Moment hierarchy for the spin-1/2 XY model on the square-octagon lattice with the short diagonals of its octagons, J = (1, 1, 1)

Spins 1/2 with Pauli matrices X, Y, Z sit on the infinite square-octagon lattice with the short diagonals of its octagons. Its 2D cell has four sites (A1 to A4), and A4(1,0) is A4 shifted by (1,0) cells. Each cell's 14 bonds form three symmetry classes:
class 1, J₁ = 1: A1–A2, A1–A4(1,0), A2–A3, A3–A4(1,0) (making squares)
class 2, J₂ = 1: A1–A3(0,−1), A2–A4 (making dimers)
class 3, J₃ = 1: A1–A2(1,0), A1–A2(0,−1), A1–A4, A1–A4(1,−1), A2–A3(−1,0), A2–A3(0,−1), A3–A4, A3–A4(1,1) (short diagonals, making separate nets)
H = Σ J (XᵢXⱼ + YᵢYⱼ) counts each bond once. Bound the ground-state energy per site, e.

Bounds and proved ranges are rounded outwards (lower ends down, upper ends up). Gaps and percentages come from the printed numbers.

Let t₁, t₂, t₃ be the means of ⟨XX + YY⟩ over each class. Then e = t₁ + 0.5 t₂ + 2t₃. Averaged over spin rotations about z, a bond has ⟨XX⟩ = ⟨YY⟩ = t/2. Squares give a first bound. Products are symmetrized, so that anticommuting strings cancel, and a string outside H is bounded by ±1.
Call A1 site 0 and A2, A4(1,0), A3(0,−1), A4, A2(1,0), A2(0,−1), A4(1,−1) sites 1 to 7, with T₁ = X₀X₁+X₀X₂+Y₀Y₁+Y₀Y₂, T₂ = X₀X₃+Y₀Y₃ and T₃ = X₀X₄+X₀X₅+X₀X₆+X₀X₇+Y₀Y₄+Y₀Y₅+Y₀Y₆+Y₀Y₇. For V = 8.56 + 0.95 T₁ + 0.82 T₂ + T₃,
  0 ≤ V² = 73.2736 + 16.264 T₁ + 14.0384 T₂ + 17.12 T₃ + 0.9025 T₁² + 1.558 T₁T₂ + 1.9 T₁T₃ + 0.6724 T₂² + 1.64 T₂T₃ + T₃².
On average T₁ = 2t₁, T₂ = t₂, T₃ = 4t₃, T₁² ≤ 12, T₁T₂ = 2t₃, T₁T₃ ≤ 12 + 2t₂, T₂² ≤ 4, T₂T₃ ≤ 4 + 2t₁ and T₃² ≤ 40, so 35.808 t₁ + 17.8384 t₂ + 71.596 t₃ ≥ −156.1532.
Multiplying by 0.02793 gives e ≥ −4.36136 + R, with the remainder R = −0.00012 t₁ + 0.00178 t₂ + 0.00033 t₃ (rounded away from zero). Since t₁ ≤ 2, t₂ ≥ −2 and t₃ ≥ −2, R ≥ −0.00446. So e ≥ −4.3659.

Any state bounds e from above. These repeat a unit along the given cell vectors, perhaps with commuting or disjoint gates on top, so that interval arithmetic can evaluate them on the infinite lattice.
optimized unit | repeated by | e ≤
four unentangled spins | (1,0) (0,1) | −2.5 + 10⁻⁶
four spins with 14 commuting gates exp(−iθSᶻSᶻ), one a bond, in local axes | (1,0) (0,1) | −2.6737
one 16-site cluster | (2,−2) (1,1) | −2.6257
one 16-site cluster joined by four 4-site gates | (2,−2) (1,1) | −2.6685

The matrix ⟨P†Q⟩ over any list of operators is positive semidefinite in every state. A ground state averaged over symmetries keeps its energy, so entries can be equated under translations and 8 point operations, and many vanish or coincide by spin symmetries and time reversal. Optimizing over the remaining entries, or moments, is a semidefinite program, whose dual certificate is verified in interval arithmetic. The list is centred on A1, with 1 included, and reach is the sum of an operator's sites' distances from the centre, in bonds. For example, with A1, A2, A3(0,−1), A4 as sites 0 to 3, the matrix's real part includes
P \ Q | X₀ | X₁ | X₂ | iZ₀Y₂ | iZ₀Y₃
X₀ | 1 | (1/2)t₁ | (1/2)t₂ | (1/2)t₂ | (1/2)t₃
X₁ | (1/2)t₁ | 1 | (1/2)t₃ | 0 | 0
X₂ | (1/2)t₂ | (1/2)t₃ | 1 | −⟨Z₀Z₂⟩ | 0
iZ₀Y₂ | (1/2)t₂ | 0 | −⟨Z₀Z₂⟩ | 1 | ⟨Y₂Y₃⟩
iZ₀Y₃ | (1/2)t₃ | 0 | 0 | ⟨Y₂Y₃⟩ | 1

rung | operators added (how many) | moments | e ≥ | relative gap to −2.6737 | uncertified t₁, t₂, t₃ | seconds
1 | X, Y, Z to reach 1 (24); H's own bond strings to reach 1 (14) | 22 | −3.2452 | 21% | −1.12, 1.12, −1.34 | <0.1
2 | X, Y, Z to reach 4 (240); H's own bond strings to reach 5 (222) | 947 | −3.2394 | 21% | −1.06, 0.95, −1.33 | 2
3 | other Pauli strings on bonds to reach 2 (91) | 1298 | −2.7909 | 4.4% | −1.07, 0.89, −1.08 | 4
4 | X, Y, Z to reach 7 (672); other Pauli strings on bonds to reach 5 (777) | 4437 | −2.7721 | 3.7% | −1.06, 0.89, −1.08 | 66

Starting from rung 3's −2.7909, each group of operators is either dropped or extended by one shell, and the extensions' gains were used to choose rung 4:
operators | e ≥ if dropped | next reach (how many) | moments | e ≥ if extended
X, Y, Z | −2.9996 | 5 (360) | 1400 | −2.7824
H's own bond strings | −2.7909 | 6 (258) | 1438 | −2.7909
other Pauli strings on bonds | −3.2394 | 3 (301) | 2211 | −2.7825
Dropping other Pauli strings on bonds costs most, 0.4485 or 383% of that rung's gap.

Rung 4 raises the −4.3659 worked out above to −2.7721, with a separate certificate that isn't printed. So −2.7721 ≤ e ≤ −2.6737, which is 0.1737 to 0.2721 below the unentangled state's −2.5. Diagonalizing 16 sites with periods (2,0) (0,2) gives an uncertified −2.7971, which the lower bound rules out for the infinite lattice. Minimizing and maximizing a mean under rung 3 and e ≤ −2.6737 bounds it too.
symmetry-averaged mean | rung 4, uncertified | best trial state | proved range
t₁ | −1.062 | −1.033 | −1.237 to −0.714
t₂ | 0.887 | 0.906 | 0.500 to 1.099
t₃ | −1.077 | −1.047 | −1.139 to −0.919
XX on A1–A3 (2 steps) | 0.513 | not run | 0.324 to 0.656
XX on A1–A1(1,0) (2 steps) | 0.491 | not run | 0.297 to 0.615
XX on A1–A2(−1,0) (3 steps) | −0.483 | not run | −0.589 to −0.320
XX on A1–A4(0,1) (3 steps) | −0.478 | not run | not run
XX on A1–A3(0,1) (4 steps) | 0.477 | not run | not run

At other values of J₃, rung 3 and a state with commuting gates, its repeating unit and angles chosen afresh for each row, give these bounds, beside the rung's uncertified means:
J₃ | e ≥ | e ≤ | relative gap | t₁ | t₂ | t₃ | XX on A1–A3
0.25 | −1.4999 | −1.2623 | 19% | −1.30 | −0.33 | −0.07 | 0.46
0.5 | −1.7543 | −1.6588 | 5.8% | −1.21 | 0.76 | −0.93 | 0.52
0.75 | −2.2560 | −2.1556 | 4.7% | −1.12 | 0.87 | −1.05 | 0.52
1.25 | −3.3378 | −3.2004 | 4.3% | −1.03 | 0.89 | −1.10 | 0.51
1.5 | −3.8906 | −3.7315 | 4.3% | −1.00 | 0.89 | −1.11 | 0.51
2 | −5.0059 | −4.8001 | 4.3% | −0.96 | 0.87 | −1.12 | 0.51